Bound states of a network with ten attractive vertices and four leads

The wires are AG, CF, DE, EJ, FG, GH, HJ, HK of length 1; AB, AC, AD, BK, DI, GI of length 2. Half-infinite leads start at A, E (two of them) and I. A continuous ψ has the energy ∫ψ′² + Σαψ(vertex)², with α = −3/2 at A and K; α = −1 at E and F; α = −1/2 at B, C, G, H, I and J; α = 0 at D. Count the levels λ = −κ² below the continuum, and bound them.

Bounds on λ and κ are rounded outwards (lower ones down, upper ones up), and for the supersolution κ coth κℓ is rounded down and κ/sinh κℓ up. Percentages and factors come from the printed bounds, and are rounded up.

For given vertex values, named after the vertices, the least energy is approached with ψ linear on the wires and nearly constant on the leads:

A² + B²/2 + C² + 2D² + E² + F² + 3G² + 5H²/2 + I²/2 + 3J²/2 − AB − AC − AD − 2AG − BK − 2CF − 2DE − DI − 2EJ − 2FG − 2GH − GI − 2HJ − 2HK
= (1/2)(B − A − K)² + (C − A/2 − F)² + (E − D − J)² + (1/2)(I − D − G)² + (1/2)(J − 2D − 2H)² − (1/2)(K + A + 2H)² − (3/2)(D + A/3 + G/3 + 4H/3)² + (31/6)(H + 10A/31 − 2G/31)² + (47/124)(A − 62F/47 − 90G/47)² − (31/47)(F + 92G/31)² + (219/31)G².

With three negative squares, there are exactly three negative levels.

Cutting every wire at its midpoint lowers all levels, and forcing ψ = 0 at a vertex's neighbours raises the lowest. Either way, each attractive vertex is left at the centre of a star, whose κ solves one equation.

vertex | cut star | pinned star
A | κ[1 + tanh(κ/2) + 3 tanh(κ)] = 3/2, κ ≤ 0.545 | unbound: Σ1/ℓ = 5/2 ≥ 3/2
B | κ[2 tanh(κ)] = 1/2, κ ≤ 0.522 | unbound: Σ1/ℓ = 1 ≥ 1/2
C | κ[tanh(κ/2) + tanh(κ)] = 1/2, κ ≤ 0.602 | unbound: Σ1/ℓ = 3/2 ≥ 1/2
E | κ[2 + 2 tanh(κ/2)] = 1, κ ≤ 0.416 | unbound: Σ1/ℓ = 2 ≥ 1
F | κ[2 tanh(κ/2)] = 1, κ ≤ 1.044 | unbound: Σ1/ℓ = 2 ≥ 1
G | κ[3 tanh(κ/2) + tanh(κ)] = 1/2, κ ≤ 0.456 | unbound: Σ1/ℓ = 7/2 ≥ 1/2
H | κ[3 tanh(κ/2)] = 1/2, κ ≤ 0.586 | unbound: Σ1/ℓ = 3 ≥ 1/2
I | κ[1 + 2 tanh(κ)] = 1/2, κ ≤ 0.312 | unbound: Σ1/ℓ = 1 ≥ 1/2
J | κ[2 tanh(κ/2)] = 1/2, κ ≤ 0.723 | unbound: Σ1/ℓ = 2 ≥ 1/2
K | κ[tanh(κ/2) + tanh(κ)] = 3/2, κ ≤ 1.133 | unbound: Σ1/ℓ = 3/2 ≥ 3/2

So λ₁ ≥ −1.29. No pinned star binds, though the network does.

For given vertex values, the least energy plus κ²∫ψ² is a quadratic form. Its matrix Q has the diagonal α + κ×(leads) + Σκ coth κℓ and the off-diagonals −κ/sinh κℓ. At κ = 0.76, (κ coth κℓ, κ/sinh κℓ) is (1.185, 0.910) for ℓ = 1; (0.836, 0.350) for ℓ = 2. Rounded down and applied to (16, 40, 23, 7, 12, 32, 24, 51, 6, 31, 116), Q gives

A: 2.953×16 − 0.350×(40 + 23 + 7) − 0.910×24 = 0.908
B: 1.172×40 − 0.350×(16 + 116) = 0.68
C: 1.521×23 − 0.350×16 − 0.910×32 = 0.263
D: 2.857×7 − 0.350×(16 + 6) − 0.910×12 = 1.379
E: 2.890×12 − 0.910×(7 + 31) = 0.1
F: 1.370×32 − 0.910×(23 + 24) = 1.07
G: 3.891×24 − 0.910×(16 + 32 + 51) − 0.350×6 = 1.194
H: 3.055×51 − 0.910×(24 + 31 + 116) = 0.195
I: 1.932×6 − 0.350×(7 + 24) = 0.742
J: 1.870×31 − 0.910×(12 + 51) = 0.64
K: 0.521×116 − 0.350×40 − 0.910×51 = 0.026

Such a positive vector with no negative row (a supersolution) makes Q positive semidefinite, so λ₁ ≥ −0.5776. In general Q has one negative pivot for each level below −κ². Take the pivots from A to K.

At κ = 0.755 they are 2.94, 1.12, 1.47, 2.80, 2.58, 0.802, 2.37, 2.70, 1.81, 1.23, 0.00018, and at 0.754 the negative one is K's −0.0025, so −0.5701 ≤ λ₁ ≤ −0.5685.
At κ = 0.519 they are 2.11, 0.752, 1.16, 2.32, 1.82, 0.387, −0.473, 4.70, 1.60, 1.05, 0.0028, and at 0.518 the negative ones are G's −0.50 and K's −0.0055, so −0.2694 ≤ λ₂ ≤ −0.2683.
At κ = 0.16 they are 1.22, 0.336, 0.710, 1.59, 0.712, −0.609, 9.40, 2.42, 0.516, −0.170, 0.0013, and at 0.159 the negative ones are F's −0.62, J's −0.18 and K's −0.024, so −0.02560 ≤ λ₃ ≤ −0.02528.

Against those upper bounds, κ² of the deepest cut stars overstates the binding energies by at most a factor of 2.3, a factor of 4.1 and a factor of 21, and the supersolution, with κ set just above the numerical ground state's, overstates the first by at most 1.7%.